An infinite flat honeycomb sheet of O, with a cell of 4.1 bohr and model ions

The sheet has two axes of 4.1 bohr at 120°, and each cell holds O at ±(1/3, 2/3, 0), given as two fractions of those axes and a height z in bohr. The atoms are clamped model ions, with Z = 6, r_c = 0.55 for O. They repel as point charges, and attract an electron by −Z[erf(2r/r_c + 2) + erf(2r/r_c − 2)]/2r. Electrons, N = 12 per cell, move in all of three-dimensional space with kinetic energy p²/2 and repulsion 1/r (atomic units). Bound the ground-state energy per cell, e, in the limit of large periodic supercells. Then do the same for a second geometry (kagome sheet), with N = 18. That sheet has two axes of 5.1 bohr at 120°, and each cell holds O at (1/2, 0, 0), (0, 1/2, 0), (1/2, 1/2, 0), given as two fractions of those axes and a height z in bohr.

Bounds are rounded outwards (lower ones down, upper ones up). Gaps, percentages and bounds on energy differences come from the printed numbers.

From below. Replace the repulsion by erf(r/s)/r with s = 0.92, which is smaller and has a positive Fourier transform. Its energy then lies above its tangent at any reference charge (Onsager). Neutralize each ion by Gaussian clouds ∝ exp(−r²/w²), with the charges 4.9 (w = 1.2) + 1.1 (w = 2.5). The electrons become independent, and a cloud of charge q adds q erf(r/√(w² + s²))/r to its ion's potential, which makes it short-ranged:

r | 0.3 | 0.6 | 1 | 2 | 3
O | 2.1 | −2.1 | −2.3 | −0.31 | −0.049

The constants per cell are −N/(s√π) = −7.359 for the electrons' self-energy, −18.572 for the clouds', and 7.818 from the leftover repulsions Σqq′ erfc(d/√(w² + w′² + s²))/d between sites at distance d. They come from these pairs, at unrounded d:

pair | d | number per cell | energy
O–O | 2.367 | 3 | 6.515
O–O | 4.100 | 6 | 1.037
O–O | 4.734 | 3 | 0.209
O–O | 6.263 | 6 | 0.043
O–O | 7.101 | 6 | 0.011
others | – | – | 0.003

Neumann walls can only lower the levels, so cut space at a centred slab of thickness 8. Outside it the potential exceeds −0.030, so nothing there lies below the Fermi level, −0.0410. Each screened ion's potential is negative from the walls on, so adding its mirror images lowers the potential inside and makes it periodic. Those bands are certified with 1349 cosine and plane waves, where a Schur complement for the others costs 0.0042, and on 100 k-points, where concavity in k costs 0.063. With both allowances they sum to at least −10.012, and the occupied ones, with all but the farthest waves' part of that complement, are:

band | parity | near k = 0 | sampled range | electrons | energy
1 | even in z | −1.957 | −1.957 to −1.620 | 2 | −3.561
2 | even in z | −0.665 | −1.508 to −0.665 | 2 | −2.547
3 | even in z | −0.665 | −1.077 to −0.665 | 2 | −1.766
4 | odd in z | −0.774 | −0.774 to −0.426 | 2 | −1.183
5 | even in z | −0.484 | −0.484 to 0.130 | 1.88 | −0.537
6 | odd in z | 0.091 | −0.314 to 0.139 | 1.34 | −0.281
7 | even in z | −0.127 | −0.157 to 0.311 | 0.38 | −0.047
8 | even in z | −0.127 | −0.127 to 0.429 | 0.26 | −0.017
9 | even in z | −0.095 | −0.095 to 0.785 | 0.14 | −0.010
The energies total −9.949. Concavity, the farthest waves and rounding take off another 0.063.

From above. Take Bloch orbitals that vanish on the walls (1264 waves, periodic parts frozen around each of 25 k-points). Confining the electric field to the slab can only raise its energy (Thomson), which bounds the electrostatics by an Ewald sum over mirror images, whose cores only repel. The freezing damps exchange at separation r by no more than a factor 1 − (r/9.7)², and what lies beyond is negative and dropped.

trial state | kinetic | ions and Hartree ≤ | exchange ≤ | e ≤ | time
unpolarized | 15.304 | −31.549 | −5.637 | −21.88 | 11 s

The lower bound depends on the clouds as follows, each with its own s. The sums list the three constants in the order above, and gaps are relative to the trial state's exchange energy.

clouds | s | constants + bands | e ≥ | gap to −21.88, over 5.637 | time
points (w = 0) | 1.6 | −4.231 − 25.389 + 1.677 − 6.563 | −34.51 | 224% | 2 s
6 (w = 1.4) | 0.94 | −7.202 − 18.534 + 6.262 − 8.718 | −28.20 | 112% | 2 s
4.9 (w = 1.2) + 1.1 (w = 2.5) | 0.92 | −7.359 − 18.572 + 7.818 − 10.012 | −28.13 | 111% | 2 s

At fixed clouds, s trades two losses, measured here in the best trial state: the dropped repulsion erfc(r/s)/r, mirror images included, and the energy of the density's fluctuations about its mean.

s | dropped repulsion | fluctuations | constants + bands | e ≥
0.41 | 0.484 | 11.3 | −16.513 − 20.241 + 6.414 − 4.849 | −35.19
0.64 | 1.24 | 5.81 | −10.579 − 19.591 + 6.906 − 6.479 | −29.75
0.92 | 2.71 | 3.17 | −7.359 − 18.572 + 7.818 − 10.012 | −28.13
1.2 | 4.76 | 1.98 | −5.642 − 17.426 + 9.091 − 15.184 | −29.17
1.4 | 6.53 | 1.49 | −4.836 − 16.589 + 10.222 − 19.449 | −30.66

The walls can also be moved in. The spreads are the electrons' uncertified rms z.

slab | potential outside ≥ | e ≥ (Neumann) | spread | e ≤ (Dirichlet) | spread
5 | −0.34 | −28.97 | some at the floor | −21.45 | 0.835
6 | −0.15 | −28.31 | some at the floor | −21.76 | 0.882
8 | −0.030 | −28.13 | 0.944 | −21.88 | 0.916

So −28.13 ≤ e ≤ −21.88, a gap of 0.521 per electron. Per cell it is 111% of the trial exchange energy and 29% of the upper bound's size. Narrowing the slab to 5 costs 0.84 below and 0.43 above, and there the proved floor outside, which is not sharp, limits the Fermi level. At s = 0.92 the two losses make up 43.4% and 50.7% of the gap, and the band sum's allowances 1.1%, which leaves 4.8% for the rest.

The second sheet. With s = 0.93 and the clouds 4.7 (w = 1.2) + 1.3 (w = 2.3), the pair terms include 9.864 from 6 O–O at 2.550, 0.575 from 6 O–O at 4.417, 0.297 from 9 O–O at 5.100, 0.026 from 12 O–O at 6.747 and 0.003 from 6 O–O at 7.650. In a slab of 8, the floor outside is −0.026 and the bands fill to −0.0543:

band | parity | near k = 0 | sampled range | electrons | energy
1 | even in z | −1.964 | −1.964 to −1.770 | 2 | −3.724
2 | even in z | −1.249 | −1.700 to −1.249 | 2 | −3.110
3 | even in z | −1.001 | −1.246 to −1.001 | 2 | −2.288
4 | even in z | −1.001 | −1.001 to −0.679 | 2 | −1.707
5 | odd in z | −0.759 | −0.759 to −0.546 | 2 | −1.295
6 | even in z | −0.708 | −0.708 to −0.211 | 2 | −1.029
7 | even in z | −0.708 | −0.708 to −0.093 | 2 | −0.629
8 | odd in z | 0.072 | −0.476 to 0.072 | 1.97 | −0.645
9 | even in z | −0.167 | −0.167 to 0.136 | 0.91 | −0.075
10 | odd in z | 0.072 | −0.159 to 0.072 | 1.12 | −0.107
The energies total −14.609. Concavity, the farthest waves and rounding take off another 0.096.

trial state | kinetic | ions and Hartree ≤ | exchange ≤ | e ≤ | time
unpolarized | 21.449 | −46.585 | −8.069 | −33.20 | 20 s

clouds | s | constants + bands | e ≥ | gap to −33.20, over 8.069 | time
points (w = 0) | 1.6 | −6.347 − 38.083 + 2.055 − 9.582 | −51.96 | 232% | 4 s
6 (w = 1.4) | 0.94 | −10.804 − 27.801 + 8.739 − 12.782 | −42.65 | 117% | 3 s
4.7 (w = 1.2) + 1.3 (w = 2.3) | 0.93 | −10.920 − 27.671 + 10.766 − 14.705 | −42.53 | 116% | 3 s

s | dropped repulsion | fluctuations | constants + bands | e ≥
0.42 | 0.692 | 16.7 | −24.180 − 30.129 + 8.667 − 6.927 | −52.57
0.65 | 1.75 | 8.77 | −15.624 − 29.170 + 9.403 − 9.447 | −44.84
0.93 | 3.80 | 4.88 | −10.920 − 27.671 + 10.766 − 14.705 | −42.53
1.2 | 6.54 | 3.13 | −8.463 − 26.050 + 12.587 − 22.112 | −44.04
1.4 | 8.99 | 2.38 | −7.254 − 24.819 + 14.257 − 28.438 | −46.26

slab | potential outside ≥ | e ≥ (Neumann) | spread | e ≤ (Dirichlet) | spread
5 | −0.39 | −43.96 | some at the floor | −32.52 | 0.853
6 | −0.16 | −42.83 | some at the floor | −33.03 | 0.908
8 | −0.026 | −42.53 | 0.915 | −33.20 | 1.02

So −42.53 ≤ e ≤ −33.20, a gap of 0.518 per electron. Per atom (2 in the first cell and 3 in the second), the second energy minus the first lies between −3.24 and 3.00, though the upper bounds alone differ by −0.13.